A spin glass with local fields on the square-octagon lattice, repeating every 36 sites

The infinite square-octagon lattice consists of the integer points (x, y) with exactly one coordinate divisible by 3, with metric R² = x² + y². Spins σ = ±1 have H = −Σ J σσ′ − Σ η σ, with bonds on the pairs at R² = 1 and those at 2. The couplings have periods (9,0) and (0,9). A cell's sites are a (1,0), b (2,0), c (4,0), d (5,0), e (7,0), f (8,0), g (0,1), h (3,1), i (6,1), j (0,2), k (3,2), l (6,2), m (1,3), n (2,3), o (4,3), p (5,3), q (7,3), r (8,3), s (0,4), t (3,4), u (6,4), v (0,5), w (3,5), x (6,5), y (1,6), z (2,6), A (4,6), B (5,6), C (7,6), D (8,6), F (0,7), G (3,7), K (6,7), L (0,8), M (3,8), N (6,8). Two letters name a bond, which may cross into the next cell. Unless listed, J = 1 and η = 0.

Sample 1: J = −1 on ef, ei, ms, wz, wA, yF, zG, AB; η = −1 on c, p, A; η = 1 on d, e, l, m, n, o, G, M; η = −2 on b, s, u, x, D; η = 2 on a, t, w, N.
Sample 2: J = −1 on hk, lp, ux, CD, CK, DF; η = −1 on n, s, u, v, w, B; η = 1 on c, l, C, L; η = −2 on b, r, A, F, M, N; η = 2 on G, K.
Sample 3: J = −1 on ef, op, ux, wA, xC; η = −1 on d, m, o, G; η = 1 on k, q, A, D; η = −2 on t; η = 2 on b, i, u, w, K.
Sample 4: J = −1 on ag, nt, ot, qr, rs, tw, vy; η = −1 on b, e, r, A; η = −2 on q, C, F; η = 2 on d, h, i, u, v, x, y.

Bound each sample's ground-state energy per cell, E₀, over all configurations of the infinite lattice.

Per cell, E = −S + 2W, where S is the sum of the strengths |J| and |η|, and W is that sum over the broken (positive) terms. A loop with a negative product of J, or a path [a…b] with a negative product of J and its two end fields, must break one of these terms. If such loops and paths are weighted so that those through each term add to at most its strength, their total weight is at most W. Those tried here repeat no letter, paths have at most 6 terms, and loops must close in the infinite lattice.

Sample 1 has S = 83. Its shortest candidates have 3 terms ([AG], [ab], [bM], [cM], [cd], [lp], [op]), and the best weights give W ≥ 5. Breaking ab, bM, AG, c, p in every cell (a single letter is a field) would pay for these, but gives dieN no break. Allowing up to 4, 5 terms (23, 60 candidates) gives 10, 12.
The certificate puts weight 1 on [ab], [bM], [cd], [lp], dieN, jmsr, vyFD, wzGA, [opu], [xBA], [aLfe], [DCKN]. So E₀ ≥ −83 + 2·12 = −59.
Setting σ = −1 only on i, l, p, q, r, s, u, v, x, y, z, A, C, D breaks di, ef, jr, op, xB, AG, CK, DF, b, c, l, so W = 12 and E₀ = −59. The shortest loops and paths proved 42% of W.

Sample 2 has S = 80. Its shortest candidates have 3 terms ([AG], [BK], [CK], [FL], [GM], [KN], [cM]), and the best weights give W ≥ 6. Breaking cM, AG, FL, GM, K in every cell would pay for these, but gives lpuq no break. Allowing up to 4, 5 terms (25, 43 candidates) gives 9, 11.
The certificate puts weight 1 on [cM], [AG], [CK], [FL], [GM], [KN], lpuq, [uxB], [vDF], [bhkn], [lieN]. So E₀ ≥ −80 + 2·11 = −58.
Setting σ = +1 only on l, x, C breaks hk, il, lq, xB, DF, c, G, K, L, so W = 11 and E₀ = −58. The shortest loops and paths proved 55% of W.

Sample 3 has S = 74. Its shortest candidates have 3 terms ([AG], [di], [ko], [tw], [wA]), and the best weights give W ≥ 4. Breaking di, ko, tw, A in every cell would pay for these, but gives wzGA no break. Allowing up to 4, 5, 6, 8 terms (14, 31, 66, 70 candidates) gives 6, 8, 8, 9.
The certificate puts weight 1 on [di], [ko], [tw], [wA], xBKC, [bMG], [msvD], [bhknt], efgjrqli. So E₀ ≥ −74 + 2·9 = −56.
Setting σ = −1 only on o, t, x breaks ef, ko, nt, tw, wA, xB, d, m, G, so W = 9 and E₀ = −56. The shortest loops and paths proved 44% of W.

Sample 4 has S = 78. Its shortest candidates have 3 terms ([bh], [ei], [qr], [qu], [vy], [xC], [yF]), and the best weights give W ≥ 7. Breaking bh, ei, qr, qu, vy, xC, yF in every cell would pay for these, but gives agfL no break. Allowing up to 4, 5 terms (18, 33 candidates) gives 11, 12.
The certificate puts weight 1 on [bh], [ei], [qr], [qu], [vy], [xC], [yF], agfL, jmsr, [vDF], [xBA], [dNKC]. So E₀ ≥ −78 + 2·12 = −54.
Setting σ = −1 only on r, t breaks ag, jr, vy, b, e, q, A, C, F, so W = 12 and E₀ = −54. The shortest loops and paths proved 58% of W.

All this took 0.2 s, with the cell's loops and paths already listed.